Rabi model: which of two sectors lies lower

A doublet (σz = ±1, σ₊ = σ₋† = |↑⟩⟨↓|) couples to an untruncated oscillator a. In units of a's quantum,
H = a†a + 0.1σz + 0.2(a + a†)(σ₊ + σ₋).
E₁ is the lowest energy among the states that H connects to |0,↓⟩ (no quanta), and E₂ the same for |0,↑⟩. Enclose E₂ − E₁.

Bounds, which may include a small safety margin, are rounded outwards (lower ones down, upper ones up), and pivots are rounded down. Gaps come from the printed numbers.

First sector. aσ₊ annihilates |0,↓⟩, and a†σ₊ and a†σ₋ alternately generate |0,↓⟩, |1,↑⟩, |2,↓⟩, |3,↑⟩, |4,↓⟩, …. In this chain d(n) = ⟨n|H|n⟩ and β(n) = ⟨n−1|H|n⟩², counting sites from 0.
|2j,↓⟩: d(2j) = 2j − 0.1, β(2j) = 0.04(2j).
|2j+1,↑⟩: d(2j+1) = (2j+1) + 0.1 = 2j + 1.1, β(2j+1) = 0.04(2j+1).
Thus d = −0.1, 1.1, 1.9, 3.1, 3.9, 5.1, 5.9, 7.1, … and β = 0, 0.04, 0.08, 0.12, 0.16, 0.2, 0.24, 0.28, ….

Second sector. aσ₋ annihilates |0,↑⟩, and a†σ₋ and a†σ₊ alternately generate |0,↑⟩, |1,↓⟩, |2,↑⟩, |3,↓⟩, |4,↑⟩, ….
|2j,↑⟩: d(2j) = 2j + 0.1, β(2j) = 0.04(2j).
|2j+1,↓⟩: d(2j+1) = (2j+1) − 0.1 = 2j + 0.9, β(2j+1) = 0.04(2j+1).
Thus d = 0.1, 0.9, 2.1, 2.9, 4.1, 4.9, 6.1, 6.9, … and β = 0, 0.04, 0.08, 0.12, 0.16, 0.2, 0.24, 0.28, ….

In the first sector, ψ = (20, −3) has Σψ² = 409 and Σdψ² = −40 + 9.9 = −30.1, and the links subtract 2(60√0.04) ≥ 24, so ⟨H⟩ ≤ (−30.1 − 24)/409 ≤ −0.132. For any weight q > 0, a link can lower the energy by at most qψ(n)² + (β/q)ψ(n−1)², by a completed square. So H ≥ diag R, with R(n) = d(n) − q(n) − β(n+1)/q(n+1) and q(0) = 0. In the second sector, q(2j) = 0.8(2j) and q(2j+1) = 0.8(2j+1) give
R(2j) = 2j + 0.1 − 0.8(2j) − 0.05 = 0.4j + 0.05,
R(2j+1) = 2j + 0.9 − 0.8(2j+1) − 0.05 = 0.4j + 0.05.
Beyond site 3, R(n) ≥ R(4) = 0.85 ≥ x = 0.049, so there the pivots of H − x, eliminated inwards by p(n) = d(n) − x − β(n+1)/p(n+1), are at least q(n). From q(4) = 3.2, rounding down:
p(3): 2.851 − 0.16/3.2 → 2.801
p(2): 2.051 − 0.12/2.801 → 2.008
p(1): 0.851 − 0.08/2.008 → 0.811
p(0): 0.051 − 0.04/0.811 → 0.001
All are positive, so E₂ ≥ 0.049 > −0.132 ≥ E₁.

Conversely, for E₂, ψ = (20, −5, 1) has Σψ² = 426 and Σdψ² = 40 + 22.5 + 2.1 = 64.6, and the links subtract 2(100√0.04 + 5√0.08) ≥ 42.82, so ⟨H⟩ ≤ (64.6 − 42.82)/426 ≤ 0.052. For E₁, q(2j) = 0.8(2j) and q(2j+1) = 0.8(2j+1) give
R(2j) = 2j − 0.1 − 0.8(2j) − 0.05 = 0.4j − 0.15,
R(2j+1) = 2j + 1.1 − 0.8(2j+1) − 0.05 = 0.4j + 0.25.
Beyond site 3, R(n) ≥ R(4) = 0.65 ≥ x = −0.135, and from q(4) = 3.2:
p(3): 3.235 − 0.16/3.2 → 3.185
p(2): 2.035 − 0.12/3.185 → 1.997
p(1): 1.235 − 0.08/1.997 → 1.194
p(0): 0.035 − 0.04/1.194 → 0.001
Hence 0.181 ≤ E₂ − E₁ ≤ 0.052 + 0.135 = 0.187.

With more digits, and the two gaps' sum relative to the splitting of about 0.184:
last site kept | E₁ | E₂ | both gaps/splitting | decided | time
1 | [−0.1338, −0.1324] | [0.0499, 0.0528] | 0.023 | yes | 6 ms
2 | [−0.133524, −0.133496] | [0.050581, 0.050638] | 4.6e-4 | yes | 7 ms
3 | [−0.13351676, −0.13351643] | [0.05058929, 0.05059016] | 6.5e-6 | yes | 6 ms
So 0.1841057 ≤ E₂ − E₁ ≤ 0.1841070 from the last row, against 0.2 without the coupling. The last row's upper states have ⟨a†a⟩ ≈ 0.0284 and ⟨σz⟩ ≈ −0.945, against ⟨a†a⟩ ≈ 0.0598 and ⟨σz⟩ ≈ 0.885 (uncertified).

With the couplings scaled by λ:
λ | E₂ − E₁
0.25 | [0.198, 0.199]
0.5 | [0.195, 0.196]
0.75 | [0.190, 0.191]
1 | [0.184, 0.185]
1.25 | [0.175, 0.176]
1.5 | [0.166, 0.167]
2 | [0.144, 0.145]